Local energies for a lattice exciton on a wheel with seven spokes

The bonds ⟨ij⟩ are 1–2, 1–7, 1–8, 2–3, 2–8, 3–4, 3–8, 4–5, 4–8, 5–6, 5–8, 6–7, 6–8, 7–8. An electron hops with amplitude −t and a hole with −t′. They have energy U on the same site and V on bonded sites. Enclose the lowest eigenvalue E₀ for
  (a) t = 1; t′ = 1 on 1–2, 1–7, 2–3, 3–4, 4–5, 5–6, 6–7 and 2 elsewhere; U = −3; V = 0
  (b) t = 1 on 1–2, 1–7, 2–3, 3–4, 4–5, 5–6, 6–7 and 2 elsewhere; t′ = 4 on 1–2, 1–7, 2–3, 3–4, 4–5, 5–6, 6–7 and 2 elsewhere; U = −8; V = −1

Bounds are rounded outwards (lower ones down, upper ones up). Percentages come from the rounded numbers as printed.

(a) Let ψ depend on the particles' sites, in the order named. No off-diagonal element is positive, so by Perron–Frobenius some ground state is nonnegative and has every symmetry. Up to the site permutations (1 2 3 4 5 6 7) and (1 2)(3 7)(4 6), the amplitudes (with their weights) are ψ₁ on [1,1] (7), ψ₂ on [1,2] (14), ψ₃ on [1,3] (14), ψ₄ on [1,4] (14), ψ₅ on [1,8] (7), ψ₆ on [8,1] (7), ψ₇ on [8,8] (1). The weight w counts the configurations that share an amplitude. H is symmetric for the squared norm Σ wψ², and ⟨H⟩ = Σ wψ(Hψ)/Σ wψ². On the amplitudes, H acts as
  (Hψ)₁ = −3ψ₁ − 4ψ₂ − 2ψ₅ − ψ₆
  (Hψ)₂ = −2ψ₁ − 2ψ₃ − 2ψ₅ − ψ₆
  (Hψ)₃ = −2ψ₂ − 2ψ₄ − 2ψ₅ − ψ₆
  (Hψ)₄ = −2ψ₃ − 2ψ₄ − 2ψ₅ − ψ₆
  (Hψ)₅ = −2ψ₁ − 4ψ₂ − 4ψ₃ − 4ψ₄ − 2ψ₅ − ψ₇
  (Hψ)₆ = −ψ₁ − 2ψ₂ − 2ψ₃ − 2ψ₄ − 2ψ₆ − 2ψ₇
  (Hψ)₇ = −7ψ₅ − 14ψ₆ − 3ψ₇
The row sums are −10, −7, −7, −7, −17, −11, −24, so E₀ ≥ −24 (Gershgorin).

For any positive ψ, the lowest level is a weighted average of the entry-by-entry ratios Hψ/ψ, as the overlap of ψ with that nonnegative ground state shows. So the least ratio is a lower bound (Barta), while ⟨H⟩ is an upper bound. ψ = (2, 1, 1, 1, 2, 2, 5) gives Hψ = (−16, −12, −10, −10, −25, −22, −57), with ratios −8, −12, −10, −10, −12.5, −11, −11.4. The least gives E₀ ≥ −25/2 = −12.5, and ⟨H⟩ = (−224 − 168 − 140 − 140 − 350 − 308 − 285)/(28 + 14 + 14 + 14 + 28 + 28 + 25) = −1615/151 ≤ −10.6953.

ψ = (4, 3, 3, 3, 7, 6, 16) gives Hψ = (−44, −34, −32, −32, −74, −66, −181), with ratios of about −11, −11.33, −10.67, −10.67, −10.57, −11, −11.31. The least gives E₀ ≥ −34/3 ≥ −11.3334, and ⟨H⟩ = (−1232 − 1428 − 1344 − 1344 − 3626 − 2772 − 2896)/(112 + 126 + 126 + 126 + 343 + 252 + 256) ≤ −10.9187.

ψ = (21, 16, 15, 15, 35, 32, 87) gives Hψ = (−229, −174, −164, −162, −383, −351, −954), with ratios of about −10.90, −10.875, −10.93, −10.8, −10.94, −10.97, −10.97. The least gives E₀ ≥ −351/32 ≥ −10.9688, and ⟨H⟩ = (−33663 − 38976 − 34440 − 34020 − 93835 − 78624 − 82998)/(3087 + 3584 + 3150 + 3150 + 8575 + 7168 + 7569) ≤ −10.9295.

Hence −10.9688 ≤ E₀ ≤ −10.9295, a gap of 0.50% of the trial energy's depth below the best unsymmetrized configuration (at −3). Numerically (uncertified) E₀ ≈ −10.9298, so the lower bound has over 99% of the slack.

(b) Now
  (Hψ)₁ = −8ψ₁ − 10ψ₂ − 2ψ₅ − 2ψ₆
  (Hψ)₂ = −5ψ₁ − ψ₂ − 5ψ₃ − 2ψ₅ − 2ψ₆
  (Hψ)₃ = −5ψ₂ − 5ψ₄ − 2ψ₅ − 2ψ₆
  (Hψ)₄ = −5ψ₃ − 5ψ₄ − 2ψ₅ − 2ψ₆
  (Hψ)₅ = −2ψ₁ − 4ψ₂ − 4ψ₃ − 4ψ₄ − 3ψ₅ − 2ψ₇
  (Hψ)₆ = −2ψ₁ − 4ψ₂ − 4ψ₃ − 4ψ₄ − 9ψ₆ − 2ψ₇
  (Hψ)₇ = −14ψ₅ − 14ψ₆ − 8ψ₇
The row sums are −22, −15, −14, −14, −19, −25, −36, so E₀ ≥ −36.

ψ = (2, 2, 1, 1, 2, 2, 4) gives Hψ = (−44, −25, −23, −18, −34, −46, −88), with ratios −22, −12.5, −23, −18, −17, −23, −22. The least gives E₀ ≥ −23, and ⟨H⟩ = (−616 − 700 − 322 − 252 − 476 − 644 − 352)/(28 + 56 + 14 + 14 + 28 + 28 + 16) = −1681/92 ≤ −18.2717.

ψ = (8, 5, 4, 4, 7, 10, 20) gives Hψ = (−148, −99, −79, −74, −129, −198, −398), with ratios of about −18.5, −19.8, −19.75, −18.5, −18.43, −19.8, −19.9. The least gives E₀ ≥ −199/10 = −19.9, and ⟨H⟩ = (−8288 − 6930 − 4424 − 4144 − 6321 − 13860 − 7960)/(448 + 350 + 224 + 224 + 343 + 700 + 400) ≤ −19.3108.

ψ = (31, 21, 17, 16, 28, 44, 89) gives Hψ = (−602, −405, −329, −309, −540, −852, −1720), with ratios of about −19.42, −19.29, −19.35, −19.31, −19.29, −19.36, −19.33. The least gives E₀ ≥ −602/31 ≥ −19.4194, and ⟨H⟩ = (−130634 − 119070 − 78302 − 69216 − 105840 − 262416 − 153080)/(6727 + 6174 + 4046 + 3584 + 5488 + 13552 + 7921) ≤ −19.3413.

Hence −19.4194 ≤ E₀ ≤ −19.3413, a gap of 0.69% of the trial energy's depth below the best unsymmetrized configuration (at −8). Numerically E₀ ≈ −19.3414, so the lower bound has over 99% of the slack.